Projector identities for a valence-bond solid on an open chain of six sites

H is a sum over bonds i–j of polynomials in x = Sᵢ·Sⱼ (ħ = 1). Enclose its lowest eigenvalue E₀ for
  (a) spins 3/2, 5/2, 2, 2, 5/2, 3/2, with 4x on 1–2, 5–6; 2x³ + 31x² + 153x on 2–3, 4–5; x³ + 14x² + 64x on 3–4
  (b) spins 1, 2, 2, 2, 2, 1, with x on 1–2, 5–6; x³ + 14x² + 63x on 2–3, 3–4, 4–5
  (c) spins 1, 3/2, 1, 1, 3/2, 1, with 2x on 1–2, 5–6; 2x² + 9x on 2–3, 4–5; x² + 5x on 3–4
  (d) spins 1, 2, 3/2, 3/2, 2, 1, with x on 1–2, 5–6; 2x² + 15x on 2–3, 4–5; 64x³ + 464x² + 971x on 3–4

Bounds are rounded outwards (lower ones down, upper ones up). Percentages come from the rounded numbers as printed.

(a) On a bond of total spin S, x = [S(S+1) − sᵢ(sᵢ+1) − sⱼ(sⱼ+1)]/2, which gives each term's whole spectrum:
bonds | S | x | term
1–2, 5–6 | 1, 2, 3, 4 | −21/4, −13/4, −1/4, 15/4 | −21, −13, −1, 15
2–3, 4–5 | 1/2, 3/2, 5/2, 7/2, 9/2 | −7, −11/2, −3, 1/2, 5 | −238, −473/2, −234, 169/2, 1790
3–4 | 0, 1, 2, 3, 4 | −6, −5, −3, 0, 4 | −96, −95, −93, 0, 544
The least values give E₀ ≥ 2·(−21) + 2·(−238) − 96 = −614.

Following Affleck, Kennedy, Lieb and Tasaki, split each spin s into 2s spins ½, put m singlets on each bond, and symmetrize each site. A bond then has S ≤ sᵢ + sⱼ − m. Expanding this state in coherent states shows that its ⟨x⟩ is (sᵢ + 1)(sⱼ + 1) times the mean of Ωᵢ·Ωⱼ for unit vectors with the weight Π(1 − Ωᵢ·Ωⱼ)ᵐ. On a bond in no loop, that mean is −m/(m + 2). In the valence-bond state,
  1–2, 5–6: m = 3 and S ≤ 1, so x = −21/4 and the term is −21
  2–3, 4–5: m = 2 and S ≤ 5/2, so (x + 7)(2x + 11)(x + 3) = 2x³ + 31x² + 152x + 231 vanishes and the term is −231 + x, with ⟨x⟩ = 3·(7/2)·(−1/2) = −21/4
  3–4: m = 2 and S ≤ 2, so (x + 6)(x + 5)(x + 3) = x³ + 14x² + 63x + 90 vanishes and the term is −90 + x, with ⟨x⟩ = 3·3·(−1/2) = −9/2
This gives ⟨H⟩ = 2·(−21) + 2·(−945/4) − 189/2 = −609.

Hence −614 ≤ E₀ ≤ −609, a gap of 15% of the combined range of the leftover multiples of x (34).

(b) The spectra are
bonds | S | x | term
1–2, 5–6 | 1, 2, 3 | −3, −1, 2 | −3, −1, 2
2–3, 3–4, 4–5 | 0, 1, 2, 3, 4 | −6, −5, −3, 0, 4 | −90, −90, −90, 0, 540
The least values give E₀ ≥ 2·(−3) + 3·(−90) = −276.

In the valence-bond state,
  1–2, 5–6: m = 2 and S ≤ 1, so x = −3 and the term is −3
  2–3, 3–4, 4–5: m = 2 and S ≤ 2, so (x + 6)(x + 5)(x + 3) = x³ + 14x² + 63x + 90 vanishes and the term is −90
This gives ⟨H⟩ = 2·(−3) + 3·(−90) = −276. The bounds meet, so E₀ = −276.

(c) The spectra are
bonds | S | x | term
1–2, 5–6 | 1/2, 3/2, 5/2 | −5/2, −1, 3/2 | −5, −2, 3
2–3, 4–5 | 1/2, 3/2, 5/2 | −5/2, −1, 3/2 | −10, −7, 18
3–4 | 0, 1, 2 | −2, −1, 1 | −6, −4, 6
The least values give E₀ ≥ 2·(−5) + 2·(−10) − 6 = −36.

In the valence-bond state,
  1–2, 5–6: m = 2 and S ≤ 1/2, so x = −5/2 and the term is −5
  2–3, 4–5: m = 1 and S ≤ 3/2, so (2x + 5)(x + 1) = 2x² + 7x + 5 vanishes and the term is −5 + 2x, with ⟨x⟩ = 2·(5/2)·(−1/3) = −5/3
  3–4: m = 1 and S ≤ 1, so (x + 2)(x + 1) = x² + 3x + 2 vanishes and the term is −2 + 2x, with ⟨x⟩ = 2·2·(−1/3) = −4/3
This gives ⟨H⟩ = 2·(−5) + 2·(−25/3) − 14/3 = −94/3 ≤ −31.3333.

Hence −36 ≤ E₀ ≤ −31.3333, a gap of 21% of the combined range of the leftover multiples of x (22). Numerically (uncertified) E₀ ≈ −31.8306, so the lower bound has 89% of the slack.

(d) The spectra are
bonds | S | x | term
1–2, 5–6 | 1, 2, 3 | −3, −1, 2 | −3, −1, 2
2–3, 4–5 | 1/2, 3/2, 5/2, 7/2 | −9/2, −3, −1/2, 3 | −27, −27, −7, 63
3–4 | 0, 1, 2, 3 | −15/4, −11/4, −3/4, 9/4 | −1965/4, −1969/4, −1977/4, 21051/4
The least values give E₀ ≥ 2·(−3) + 2·(−27) − 1977/4 = −2217/4 = −554.25.

In the valence-bond state,
  1–2, 5–6: m = 2 and S ≤ 1, so x = −3 and the term is −3
  2–3, 4–5: m = 2 and S ≤ 3/2, so (2x + 9)(x + 3) = 2x² + 15x + 27 vanishes and the term is −27
  3–4: m = 1 and S ≤ 2, so (4x + 15)(4x + 11)(4x + 3) = 64x³ + 464x² + 972x + 495 vanishes and the term is −495 − x, with ⟨x⟩ = (5/2)·(5/2)·(−1/3) = −25/12
This gives ⟨H⟩ = 2·(−3) + 2·(−27) − 5915/12 = −6635/12 ≤ −552.9166.

Hence −554.25 ≤ E₀ ≤ −552.9166, a gap of 22% of the combined range of the leftover multiples of x (6). Numerically E₀ ≈ −553.0185, so the lower bound has 92% of the slack.